Casimir bounds for Ni₁₀ as a 10-site fragment of the face-centred cubic lattice

All 10 sites are Ni²⁺ (s = 1). H = Σ J Sᵢ·Sⱼ over 19 bonds (model values, cm⁻¹):
J = 4 on the path 3–4–…–8, 1–2, 1–3, 1–4, 2–4, 3–5, 3–6, 4–6, 5–7, 5–8, 6–8, 7–9, 7–10, 8–10, 9–10
Bound E₀, the lowest of its 59,049 energies, by splitting H into solvable pieces.

Bounds are rounded outwards (lower ones down, upper ones up). Gaps, the slack and its shares come from the printed numbers.

If H is a sum of pieces, E₀ is at least the sum of their lowest eigenvalues. S(A) sums the spins on the sites A, so S(A)² = Σ s(s+1) + 2Σ Sᵢ·Sⱼ. Two such spins of sizes a and b, coupled to c (written a ⊗ b → c), have S(A)·S(B) = [c(c+1) − a(a+1) − b(b+1)]/2. Images are under the 4 symmetries generated by (5 6) and (1 10)(2 9)(3 8)(4 7).

Minimizing each bond, E₀ ≥ −19×4×1×(1 + 1) = −152. That would need S₄·S(1,2,3,5,6) = −5×2 = −10, below its minimum −6.

A star is a site with some of its neighbours. A linear program shares the couplings among stars:
  2 S₄·S(1,2,3,5,6) ≥ −2×1×(5 + 1) = −12; likewise S₇·S(5,6,8,9,10)
  2 S₅·S(3,4,6,7,8) ≥ −2×1×(5 + 1) = −12; likewise S₆·S(3,4,5,7,8)
  2 S₃·S(1,4,5,6) ≥ −2×1×(4 + 1) = −10; likewise S₈·S(5,6,7,10)
  2 S₁·S(2,3,4) ≥ −2×1×(3 + 1) = −8; likewise S₁₀·S(7,8,9)
  2 S₂·S(1,4) ≥ −2×1×(2 + 1) = −6; likewise S₉·S(7,10)
Pairs in several pieces get their full J: 2×2 = 4 on 1–2, 1–3, 1–4, 2–4, 3–4, 3–5, 4–5, 5–6 (and pairs equivalent by symmetry). So E₀ ≥ −2×12 − 2×12 − 2×10 − 2×8 − 2×6 = −96. No weights do better: ⟨Sᵢ·Sⱼ⟩ = −1 on 1–2, 1–4, 3–4, 3–5, 3–6, 4–5, 4–6, 5–7, 5–8, 6–7, 6–8, 7–8, 7–10, 9–10; −2 on 1–3, 2–4, 5–6, 7–9, 8–10 obeys all such inequalities at this energy. But it makes S(3,4,5,6)² = 8 + 2×(−5×1 − 2) = −6, below its minimum 0.

Adding triangles and tetrahedra:
  2 S(3,4,5,6)² ≥ 0; likewise S(5,6,7,8)²
  2 S(1,2,4)² ≥ 0; likewise S(7,9,10)²
  4 S₁·S₃ ≥ −4×1×(1 + 1) = −8; likewise S₈·S₁₀
  −4 S₅·S₆ ≥ −4×1×1 = −4
Pairs in several pieces get their full J: 2×4 − 4 = 4 on 5–6 (and pairs equivalent by symmetry). Subtract the squares' s(s+1) terms, 28×2 = 56. So E₀ ≥ −2×8 − 4 − 56 = −76. Bicliques such as S(5,6)·S(3,4,7,8) gain nothing.

S(A)², S(B)² and S(A)·S(B) commute, so mixed pieces are solvable too, bonded or not:
  1.08 S₄·S(1,2,3,5,6) + 0.18 S(1,2,3,5,6)² is least at 1 ⊗ 3 → 2: 1.08×(−4) + 0.18×12 = −2.16 [2 images]
  2.2 S(5,6)·S(3,4,7,8) + 1.4 S(5,6)² + 0.55 S(3,4,7,8)² is least at 2 ⊗ 4 → 2: 2.2×(−10) + 1.4×6 + 0.55×20 = −2.6
  0.24 S(2,4)·S(1,5,6) + 0.475 S(2,4)² − 0.12 S(1,5,6)² is least at 1 ⊗ 3 → 2: 0.24×(−4) + 0.475×2 − 0.12×12 = −1.45 [2 images]
  1.44 S₃·S(1,4,5,6) + 0.24 S(1,4,5,6)² is least at 1 ⊗ 3 → 2: 1.44×(−4) + 0.24×12 = −2.88 [2 images]
  2.2 S₁·S(2,3,4) + 0.405 S(2,3,4)² is least at 1 ⊗ 2 → 1: 2.2×(−3) + 0.405×6 = −4.17 [2 images]
  −0.6 S(1,2)·S(5,6) + 0.6 S(1,2)² is least at 1 ⊗ 2 → 3: −0.6×2 + 0.6×2 = 0 [2 images]
  −1.1 S(3,4)·S(7,8) + 0.365 S(3,4)² + 0.365 S(7,8)² is least at 2 ⊗ 2 → 4: −1.1×4 + 0.365×6 + 0.365×6 = −0.02
  −1.16 S₃·S(2,4) + 0.58 S(2,4)² is least at 1 ⊗ 1 → 2: −1.16×1 + 0.58×2 = 0 [2 images]
  −0.01 S₂·S₃ ≥ −0.01×1×1 = −0.01; likewise S₈·S₉
Pairs in several pieces get their full J: 2.2 + 1.2 + 0.36 + 0.24 = 4 on 1–2; 2.2 + 1.44 + 0.36 = 4 on 1–3, 3–5; 2.2 + 1.08 + 0.48 + 0.24 = 4 on 1–4, 4–5; 0.48 + 0.36 − 0.24 − 0.6 = 0 on 1–5; 0.81 + 0.36 − 0.01 − 1.16 = 0 on 2–3; 1.16 + 1.08 + 0.95 + 0.81 = 4 on 2–4; 0.36 + 0.24 − 0.6 = 0 on 2–5; 1.44 + 1.1 + 1.08 + 0.81 + 0.73 − 1.16 = 4 on 3–4; 1.1 − 1.1 = 0 on 3–7, 3–8, 4–7; 2.8 + 2×0.48 + 2×0.36 − 2×0.24 = 4 on 5–6 (and pairs equivalent by symmetry). Subtract the squares' s(s+1) terms, 18.51×2 = 37.02. So E₀ ≥ −2×2.16 − 2.6 − 2×1.45 − 2×2.88 − 2×4.17 − 0.02 − 2×0.01 − 37.02 = −60.98.

Any state's mean energy bounds E₀ from above. A collinear state with 3, 4, 7, 8 down frustrates 1–2, 3–4, 5–6, 7–8, 9–10 and gives −14×4 + 5×4 = −36. In a coupled state Sᵢ acts as gᵢS(A) (projection theorem), with g = 1 at first. Joining A to B adds the energy K times the product S(A)·S(B), where K = Σ J gᵢgⱼ over the bonds between them:
  Align S(3,4) to 2: g = 1/2, inner bonds 4×1 = 4.
  Align S(5,6) to 2: g = 1/2, inner bonds 4×1 = 4.
  S₁ with S₂, 1 ⊗ 1 → 1: product (2 − 2 − 2)/2 = −1, K = 4, energy −4; g scales by 1/2 and 1/2.
  S₇ with S₉, 1 ⊗ 1 → 1: product (2 − 2 − 2)/2 = −1, K = 4, energy −4; g scales by 1/2 and 1/2.
  S(1,2) with S(5,6), 1 ⊗ 2 → 3: product (12 − 2 − 6)/2 = 2, K = 0, energy 0; g scales by (2 + 2)/12 = 1/3 and 2/3.
  S(7,9) with S₈, 1 ⊗ 1 → 2: product (6 − 2 − 2)/2 = 1, K = 4×(1/2) = 2, energy 2; g scales by 1/2 and 1/2.
  S(1,2,5,6) with S(3,4), 3 ⊗ 2 → 1: product (2 − 12 − 6)/2 = −8, K = 3×4×(1/6)×(1/2) + 4×4×(1/3)×(1/2) = 11/3, energy −88/3; g scales by (12 − 8)/2 = 2 and −1.
  S(7,8,9) with S₁₀, 2 ⊗ 1 → 1: product (2 − 6 − 2)/2 = −3, K = 2×4×(1/4) + 4×(1/2) = 4, energy −12; g scales by (6 − 3)/2 = 3/2 and −1/2.
  S(1…6) with S(7,8,9,10), 1 ⊗ 1 → 0: product (0 − 2 − 2)/2 = −2, K = 2×4×(3/8)×(2/3) + 2×4×(2/3)×(3/4) = 6, energy −12.
So E₀ ≤ 2×4 − 2×4 + 2 − 88/3 − 2×12 = −154/3, with S = 0.

method | certified E₀ | relative gap to −57.065
19 bonds | ≥ −152.000 | 166%
+ 136 stars | ≥ −96.000 | 68%
+ 14 triangles and tetrahedra | ≥ −76.000 | 33%
+ 23 bicliques | ≥ −76.000 | 33%
16 pieces as above | ≥ −60.980 | 6.9%
best mixed pieces found (0.6 s) | ≥ −60.887 | 6.7%
SDP, ⟨O†O⟩ ≥ 0 for O linear in the spins (21 moments, <0.1 s) | ≥ −79.614 | 40%
SDP, O quadratic (408 moments, 0.3 s) | ≥ −58.139 | 1.9%
collinear | ≤ −36.000 | 37%
coupled | ≤ −51.333 | 10%
matrix-product state (51 multiplets kept, S = 0, 1 s) | ≤ −57.065 | 0

Uncertified ⟨Sᵢ·Sⱼ⟩, averaged over images, in the matrix-product state (coupled state in brackets): −1.139 (−0.875) on 1–2, −1.321 (−1.083) on 1–3, −0.332 (−0.708) on 1–4, −0.976 (−0.833) on 2–4, 0.499 (0.750) on 3–4, −1.157 (−1.167) on 3–5, −1.025 (−0.917) on 4–5, 1.000 (1.000) on 5–6. The last split's slack, −57.065 + 60.98 = 3.915, divides among its pieces by how far their means in that state (from unrounded correlations) exceed their minima:
piece | mean | minimum | share with images
2.2 S₁·S(2,3,4) + 0.405 S(2,3,4)² | −3.75 | −4.17 | 21%
−1.1 S(3,4)·S(7,8) + 0.365 S(3,4)² + 0.365 S(7,8)² | 0.60 | −0.02 | 16%
0.24 S(2,4)·S(1,5,6) + 0.475 S(2,4)² − 0.12 S(1,5,6)² | −1.15 | −1.45 | 15%
1.44 S₃·S(1,4,5,6) + 0.24 S(1,4,5,6)² | −2.615 | −2.88 | 14%
−0.6 S(1,2)·S(5,6) + 0.6 S(1,2)² | 0.214 | 0 | 11%
2.2 S(5,6)·S(3,4,7,8) + 1.4 S(5,6)² + 0.55 S(3,4,7,8)² | −2.26 | −2.6 | 9%
1.08 S₄·S(1,2,3,5,6) + 0.18 S(1,2,3,5,6)² | −2.00 | −2.16 | 8%
−1.16 S₃·S(2,4) + 0.58 S(2,4)² | 0.11 | 0 | 6%
−0.01 S₂·S₃ | −0.004 | −0.01 | <0.5%